Metropolis dynamics of a binary source with two bits of memory

A doubly infinite stationary sequence of bits continues with a 1 after 00, 01, 10 and 11 with probabilities 3/4, 1/4, 2/3 and 3/4. Each site flips at the rate min(1, new probability/old probability). Bound the generator's gap Δ in equilibrium.

All bounds are rounded outwards (lower ones down, upper ones up), and the certificate's g − Σa is rounded down. The percentage width comes from the printed bounds, as does the percentage after “at least”, which is rounded down.

Minus the generator is H = Σhᵢ, where hᵢ flips site i (the dot), and is a projector times the sum g of its two rates:
context | 0 → 1 | 1 → 0 | g
00·00 | 1 | 1/12 | 13/12
00·01 10·00 | 1 | 1/8 | 9/8
00·10 01·00 | 1/3 | 1 | 4/3
00·11 11·00 | 1 | 1/3 | 4/3
01·01 10·10 | 2/9 | 1 | 11/9
01·10 | 1/8 | 1 | 9/8
01·11 11·10 | 1 | 8/9 | 17/9
10·01 | 1 | 3/16 | 19/16
10·11 11·01 | 1 | 1/2 | 3/2
11·11 | 1 | 8/81 | 89/81

Path coupling gives Δ ≥ κ if a one-site difference between two copies always heals faster, by κ, than it spreads. It spreads to a neighbour at the difference of that neighbour's two flip rates. The worst contexts, one for each net rate:
context | healing rate | spreading rates at offsets −2,−1,1,2 | net
1111·1111 | 89/81 | 64/81, 65/162, 65/162, 64/81 | −104/81
0010·1001 | 11/9 | 1/24, 7/9, 11/12, 7/9 | −31/24
1001·0101 | 11/9 | 7/9, 11/12, 7/9, 1/16 | −21/16
0010·1010 | 11/9 | 1/24, 7/9, 7/8, 7/8 | −97/72
0101·0101 | 11/9 | 7/8, 7/8, 7/9, 1/16 | −197/144
So it fails.

On 2 free sites (in parentheses) between fixed ones, the slowest blocks of H are
00(00,01,10,11)00: [[24,−12,−12,0], [−1,5,0,−4], [−1,0,5,−4], [0,−12,−12,24]]/12, eigenvalues 0, 5/12, 2, 29/12
00(00,01,10,11)01 (and 1 more with this spectrum): [[144,−72,−72,0], [−9,33,0,−24], [−6,0,22,−16], [0,−72,−72,144]]/72, characteristic polynomial x(x − 2)(864x² − 2388x + 781), eigenvalues 0, 0.379, 2, 2.38
01(00,01,10,11)10: [[4,−2,−2,0], [−9,18,0,−9], [−9,0,18,−9], [0,−8,−8,16]]/9, characteristic polynomial x(x − 2)(81x² − 342x + 244), eigenvalues 0, (19 − 3√13)/9, 2, (19 + 3√13)/9
10(00,01,10,11)01: [[144,−72,−72,0], [−9,25,0,−16], [−9,0,25,−16], [0,−72,−72,144]]/72, eigenvalues 0, 25/72, 2, 169/72
11(00,01,10,11)11: [[324,−162,−162,0], [−81,243,0,−162], [−81,0,243,−162], [0,−16,−16,32]]/162, characteristic polynomial x(2x − 3)(162x² − 599x + 404), eigenvalues 0, 0.887, 3/2, 2.81

On 3 free sites, the slowest blocks of H are
00(000,001,010,011,100,101,110,111)01 (and 1 more with this spectrum): [[432,−144,−144,0,−144,0,0,0], [−18,210,0,−48,0,−144,0,0], [−12,0,92,−32,0,0,−48,0], [0,−144,−144,432,0,0,0,−144], [−12,0,0,0,204,−144,−48,0], [0,−18,0,0,−27,63,0,−18], [0,0,−144,0,−144,0,432,−144], [0,0,0,−48,0,−144,−72,264]]/144, eigenvalues 0, 0.395, 1.25, 1.48, 1.56, …
10(000,001,010,011,100,101,110,111)01: [[432,−144,−144,0,−144,0,0,0], [−18,210,0,−48,0,−144,0,0], [−12,0,76,−32,0,0,−32,0], [0,−144,−144,432,0,0,0,−144], [−18,0,0,0,210,−144,−48,0], [0,−27,0,0,−27,72,0,−18], [0,0,−144,0,−144,0,432,−144], [0,0,0,−72,0,−144,−72,288]]/144, eigenvalues 0, 0.352, 1.27, 1.51, 1.61, …

A short certificate, checked exactly, is M = 0.5{h₁,h₂} + 0.5{h₂,h₃} + {h₁,h₃} + ΣᵢΣ_P aᵢ(P) g(P) Pᵢ ≥ 0, where h = Σg(P) P, with one projector P for each context:
context | g | a₁, a₂, a₃ | g − Σa
00·00 | 13/12 | 0, 0.95, 0.02 | 0.113
00·01 | 9/8 | 0.4, 0.35, 0.26 | 0.115
00·10 | 4/3 | 0.82, 0.6, −0.2 | 0.113
00·11 | 4/3 | 0.85, 0.55, −0.18 | 0.113
01·00, 11·00 | 4/3 | −0.2, 0.6, 0.82 | 0.113
01·01 | 11/9 | −0.16, 0.5, 0.77 | 0.112
01·10 | 9/8 | 0.55, −0.08, 0.54 | 0.115
01·11 | 17/9 | 0.8, 0.09, 0.88 | 0.118
10·00 | 9/8 | 0.24, 0.35, 0.42 | 0.115
10·01 | 19/16 | 0.4, 0.25, 0.42 | 0.1175
10·10 | 11/9 | 0.76, 0.5, −0.15 | 0.112
10·11 | 3/2 | 0.75, 0.05, 0.59 | 0.11
11·01 | 3/2 | 0.6, 0.05, 0.74 | 0.11
11·10 | 17/9 | 0.85, 0.1, 0.82 | 0.118
11·11 | 89/81 | 0.38, 0.22, 0.38 | 0.118
The anticommutators have total weight 1 at each distance up to 2, as in H², and farther terms commute and have products ≥ 0. So the translates of M add up to at most H² − 0.11H, and Δ ≥ 0.11.

The transfer matrix on 00, 01, 10, 11 is [[3,9,0,0], [0,0,9,3], [4,8,0,0], [0,0,3,9]]/12. From (x − 1)(48x³ − 15x − 2) = 0 its top eigenvalue is 1, with left vector (4, 9, 9, 9) and right (1, 1, 1, 1). So P(000) = 1/31, P(001) = 3/31, P(010) = 27/124, P(011) = 9/124, P(100) = 3/31, P(101) = 6/31, P(110) = 9/124, P(111) = 27/124.

Upper bounds. A test function Σₓe^(ikx)uₓ gives Δ ≤ f/S, its Dirichlet form over its variance, per site. Below, [w] is 1 where the string w occurs and 0 elsewhere. For u = [0] at k = π, f sums probability × rate × |change|² over one direction of each move that contributes: 0(1→0)10 9/496 × 1 × 1; 00(1→0)00 3/124 × 1/12 × 1; 00(1→0)01 3/62 × 1/8 × 1; 00(1→0)11 9/496 × 1/3 × 1; 10(1→0)00 3/62 × 1/8 × 1; 10(1→0)01 3/31 × 3/16 × 1; 10(1→0)11 9/248 × 1/2 × 1; 01(1→0)0 9/496 × 1 × 1; 01(1→0)10 27/1984 × 1 × 1; 01(1→0)11 81/1984 × 8/9 × 1; 11(1→0)00 9/496 × 1/3 × 1; 11(1→0)01 9/248 × 1/2 × 1; 11(1→0)10 81/1984 × 8/9 × 1; 11(1→0)11 243/1984 × 8/81 × 1. S is the Fourier sum of the covariances at all distances, and both come from unrounded values. The best few distinct bounds from each length of string, with k the best multiple of π/2 or π/3 for each u:
u | mean | covariance at distance 0, 1, … | k | S | f | Δ ≤
[0] | 13/31 | 234/961, −45/961, 285/3844 | π | 594/1085 | 427/1984 | 0.394
[01] | 9/31 | 198/961, −81/961, 117/1922 | π | 18/31 | 595/1984 | 0.517
[11] | 9/31 | 198/961, 513/3844, 0.0790 | 0 | 0.891 | 237/496 | 0.537
[010] | 27/124 | 0.170, −729/15376, 945/15376 | π | 1107/2480 | 97/496 | 0.439
[101] | 6/31 | 150/961, −36/961, 57/961 | π | 102/217 | 483/1984 | 0.518
[0101] | 9/62 | 477/3844, −81/3844, 99/1922, −81/3844 | π | 45/124 | 27/124 | 3/5
Optimizing u on 3, 4, 5, 7, 9 sites (4, 8, 16, 64, 256 parameters, 0.4 s) gives Δ ≤ 0.370, 0.370, 0.363, 0.362, 0.362 at k = π.

Lower bounds. Let εₘ be the least nonzero level of m consecutive terms with the worst fixed boundary. Terms more than 2 apart commute, so their products are ≥ 0, and ‖h‖ ≤ 17/9. Squaring the block and adding its translates, as Knabe did, then gives Δ ≥ (mεₘ − 2² × 17/9)/(m − 2), which no length below makes positive. More flexibly, a semidefinite program makes Σᵢⱼhᵢhⱼ/(m − |i − j|) − γΣhᵢ/m + Y⊗1 − 1⊗Y ≥ 0 on the block, where Y acts on the excited states of m − 1 terms, within each class of strings that they connect. Over all translates Y cancels and only distant products are missing, so H² ≥ γH and Δ ≥ γ.
m | largest matrix | εₘ ≥ | that boundary | unknowns in Y | γ | seconds
3 | 8 | 0.3517 | 10…01 | 96 | 0.279 | 0.05
4 | 16 | 0.3293 | 10…01 | 448 | 0.298 | 0.1
5 | 32 | 0.3325 | 10…01 | 1920 | 0.339 | 2
6 | 64 | 0.3311 | 10…01 | 7936 | 0.345 | 82
7 | 128 | 0.3339 | 10…01 | – | not run | 0.09
8 | 256 | 0.3361 | 10…01 | – | not run | 0.5

What mattered at m = 5. Each version of that inequality is limited by a worst block state (uncertified), whose products at distance 0, 1, … add up to about the best γ, in units of its energy. With Y = 0 it has 17, 19, 28, 19, 17% of its energy on successive terms, whereas Y forces equal shares.
version | % of its energy in the leading contexts | products by distance | γ
Y = 0 | 01·01: 14, 10·10: 14, 01·10: 13, 00·10: 8, the rest: 51 | 1.313, −0.636, −0.779, 0.006, 0.003 | none
no products beyond distance 2 | 01·10: 22, 01·11: 11, 11·10: 11, 00·10: 8, the rest: 48 | 1.371, −0.370, −0.702 | 0.299
full | 01·10: 20, 01·11: 14, 11·10: 14, 00·10: 8, the rest: 44 | 1.417, −0.315, −0.782, 0.006, 0.014 | 0.339

So 0.345 ≤ Δ ≤ 0.362, a width of 4.7% of the upper bound. The level ε₈ ≤ 0.3362, with 9, 10, 15, 16, 16, 15, 10, 9% of its energy on successive terms, lies at least 2.5% below Δ: the ends put it inside the bulk gap.